Intermediate Hamiltonians for the attractive Hellmann potential

In the continuum in three dimensions, H = −½∇² + V(r) in atomic units, with V(r) = −(1 + e^(−2r))/r. Bound the lowest level E with ℓ = 2 and with ℓ = 3, by splitting off a solvable Coulomb Hamiltonian H₀ and projecting the rest on N functions. Errors, in brackets, are relative to the binding energy.

Bounds are rounded outwards (lower ones down, upper ones up), and the Sturmians' κ and Z in the safe direction. Errors come from the printed numbers.

Write H = H₀ + W with W > 0. By Cauchy–Schwarz, W ≥ Σ|i⟩(B⁻¹)ᵢⱼ⟨j| for any N functions, where Bᵢⱼ = ⟨i|1/W|j⟩. Bazley takes H₀'s lowest eigenstates, so the levels are bounded below by those of an N×N matrix, but capped at the first level of H₀ that is left out. Ritz's upper bound uses ⟨i|W|j⟩ in place of B⁻¹. Integrals and eigenvalues are enclosed in interval arithmetic, and errors are measured from the middle of a validated node count's interval. The tables give that matrix's lowest eigenvalue, the cap, and the resulting bounds.

For ℓ = 2, −0.055583268 < E < −0.055583267, and the next level is between −0.0312659 and −0.0312658. The base potential −2/r leaves W = 1/r − e^(−2r)/r. H₀'s levels begin −2/9, −1/8 and −0.08, and its first two reduced radial functions are r³e^(−2r/3) and (1 − r/6)r³e^(−r/2). In the first, ⟨1/W⟩ ≈ 5.25353, whose inverse 0.190348 replaces ⟨W⟩ = 0.221312. For N = 2, with normalized functions, B ≈ [[5.253528, −1.689285], [−1.689285, 10.50165]] and B⁻¹ ≈ [[0.200731, 0.0322894], [0.0322894, 0.100417]].
N | matrix's lowest | cap | lower | Ritz | lower, next level
1 | −0.03187 | −1/8 | −0.1250 (125%) | −0.0009 (98%) | −0.1250 (300%)
2 | −0.055363 | −0.08 | −0.0800 (44%) | −0.05485 (1.3%) | −0.0800 (156%)
3 | −0.0556426 | −1/18 | −0.055643 (0.11%) | −0.055509 (0.13%) | −0.0556 (78%)
4 | −0.0556426 | −2/49 | −0.055643 (0.11%) | −0.055510 (0.13%) | −0.0409 (31%)
6 | −0.0556426 | −2/81 | −0.055643 (0.11%) | −0.055513 (0.13%) | −0.031301 (0.11%)
The cap sets the lower bound on E at N = 1 and 2.

The deeper base −3/r, tuned for N = 6, has the levels −0.5, −9/32 and −0.18. In its lowest state, ⟨1/W⟩ ≈ 1.753488, whose inverse 0.570292 replaces ⟨W⟩ = 127/192 ≈ 0.661458. For N = 2, with normalized functions, B ≈ [[1.753488, −0.5617706], [−0.5617706, 3.501377]] and B⁻¹ ≈ [[0.601194, 0.0964573], [0.0964573, 0.301078]].
N | matrix's lowest | cap | lower | Ritz | lower, next level
1 | 0.0703 | −9/32 | −0.282 (407%) | 0.162 (391%) | −0.282 (802%)
2 | −0.04417 | −0.18 | −0.180 (224%) | −0.0383 (31%) | −0.180 (476%)
3 | −0.055067 | −1/8 | −0.1250 (125%) | −0.05464 (1.7%) | −0.1250 (300%)
4 | −0.05558517 | −9/98 | −0.0919 (65%) | −0.055571 (0.022%) | −0.0919 (194%)
6 | −0.055588003 | −1/18 | −0.0555881 (0.0087%) | −0.0555773 (0.011%) | −0.0556 (78%)
The cap sets the lower bound on E at N = 1, 2, 3 and 4.

Bound Coulomb states are not complete, but the Sturmians Sₙ, which are r³ e^(−κr) times Laguerre polynomials orthonormal in the weight 1/r, are. With a base −Z/r, they make H₀ + ½κ² diagonal, with entries κ(n + 3) − Z for n = 0, 1, …. Projecting W on Sₙ/r then proves E ≥ −½κ² if that diagonal plus B⁻¹ is positive, and no omitted entry is negative. Any Z ≥ 2 keeps W positive, and Z is taken about as large as the omitted entries allow. The Ritz column uses its own κ, at which −½κ² is its result, with a safety margin of 0.00002%. For N = 1, κ = 0.5 and Z = 2 give the entries −0.5 and 0, and B⁻¹ ≈ 0.998555 lifts the first to 0.50. For N = 2, κ = 0.4 and Z = 2 give the entries −0.8, −0.4 and 0. Then B ≈ [[1.000569, 0.001003155], [0.001003155, 1.001816]], and the sum [[0.199432, −0.00100077], [−0.00100077, 0.598188]] has determinant 0.12.
N | κ | Z | lower | Sturmian Ritz | time
1 | 0.5 | 2 | −0.1250 (125%) | −0.05558268 (0.0011%) | 70 ms
2 | 0.4 | 2 | −0.0800 (44%) | −0.05558274 (0.00095%) | 0.2 s
3 | 0.3334183 | 2 | −0.05558389 (0.0011%) | −0.05558281 (0.00082%) | 0.3 s
4 | 0.3334175 | 2.33 | −0.05558362 (0.00063%) | −0.05558288 (0.00070%) | 0.5 s
From below, three Sturmians beat the best result with six bound states.

For ℓ = 3, −0.0312501606 < E < −0.0312501605, and the next level is between −0.02000014 and −0.02000013. With the base −2/r, H₀'s levels begin −1/8, −0.08 and −1/18, and its first two reduced radial functions are r⁴e^(−r/2) and (1 − r/10)r⁴e^(−2r/5). In the first, ⟨1/W⟩ ≈ 9.00015, whose inverse 0.111109 replaces ⟨W⟩ = 820/6561 ≈ 0.124981. For N = 2, with normalized functions, B ≈ [[9.00015, −2.65796], [−2.65796, 15.7501]] and B⁻¹ ≈ [[0.116937, 0.0197341], [0.0197341, 0.0668220]].
N | matrix's lowest | cap | lower | Ritz | lower, next level
1 | −0.01389 | −0.08 | −0.0800 (156%) | −0.00001 (99.97%) | −0.0800 (300%)
2 | −0.030520 | −1/18 | −0.0556 (78%) | −0.0299 (4.3%) | −0.0556 (178%)
3 | −0.031250989 | −2/49 | −0.0409 (31%) | −0.031239 (0.036%) | −0.0409 (104%)
4 | −0.03125269 | −1/32 | −0.0312527 (0.0081%) | −0.0312465 (0.012%) | −0.0313 (56%)
6 | −0.03125269 | −0.02 | −0.0312527 (0.0081%) | −0.0312466 (0.011%) | −0.0200023 (0.011%)
The cap sets the lower bound on E at N = 1, 2 and 3.

The deeper base −2.5/r, tuned for N = 6, has the levels −25/128, −1/8 and −25/288. In its lowest state, ⟨1/W⟩ ≈ 4.80023, whose inverse 0.208323 replaces ⟨W⟩ ≈ 0.234300. For N = 2, with normalized functions, B ≈ [[4.80023, −1.41746], [−1.41746, 8.40016]] and B⁻¹ ≈ [[0.219248, 0.0369964], [0.0369964, 0.125288]].
N | matrix's lowest | cap | lower | Ritz | lower, next level
1 | 0.01301 | −1/8 | −0.1250 (300%) | 0.0390 (225%) | −0.125 (525%)
2 | −0.02673 | −25/288 | −0.0869 (178%) | −0.0244 (22%) | −0.0869 (334%)
3 | −0.031031 | −25/392 | −0.0638 (104%) | −0.03086 (1.2%) | −0.0638 (219%)
4 | −0.031249319 | −25/512 | −0.0489 (56%) | −0.0312468 (0.011%) | −0.0489 (144%)
6 | −0.031250517 | −1/32 | −0.03125052 (0.0012%) | −0.03124965 (0.0016%) | −0.0313 (56%)
The cap sets the lower bound on E at N = 1, 2, 3 and 4.

With Sturmians, the entries are κ(n + 4) − Z. For N = 1, κ = 0.4 and Z = 2 give the entries −0.4 and 0, and B⁻¹ ≈ 0.999955 lifts the first to 0.60. For N = 2, κ = 0.334 and Z = 2 give the entries −0.664, −0.33 and 0.004. Then B ≈ [[1.000016, 0.00003319884], [0.00003319884, 1.000072]], and the sum [[0.335984, −0.0000331959], [−0.0000331959, 0.669928]] has determinant 0.23.
N | κ | Z | lower | Sturmian Ritz | time
1 | 0.4 | 2 | −0.0800 (156%) | −0.0312501537 (0.000022%) | 80 ms
2 | 0.334 | 2 | −0.0558 (79%) | −0.0312501537 (0.000022%) | 0.2 s
3 | 0.286 | 2 | −0.0409 (31%) | −0.0312501537 (0.000022%) | 0.4 s
From below, these Sturmians don't beat the best result with six bound states.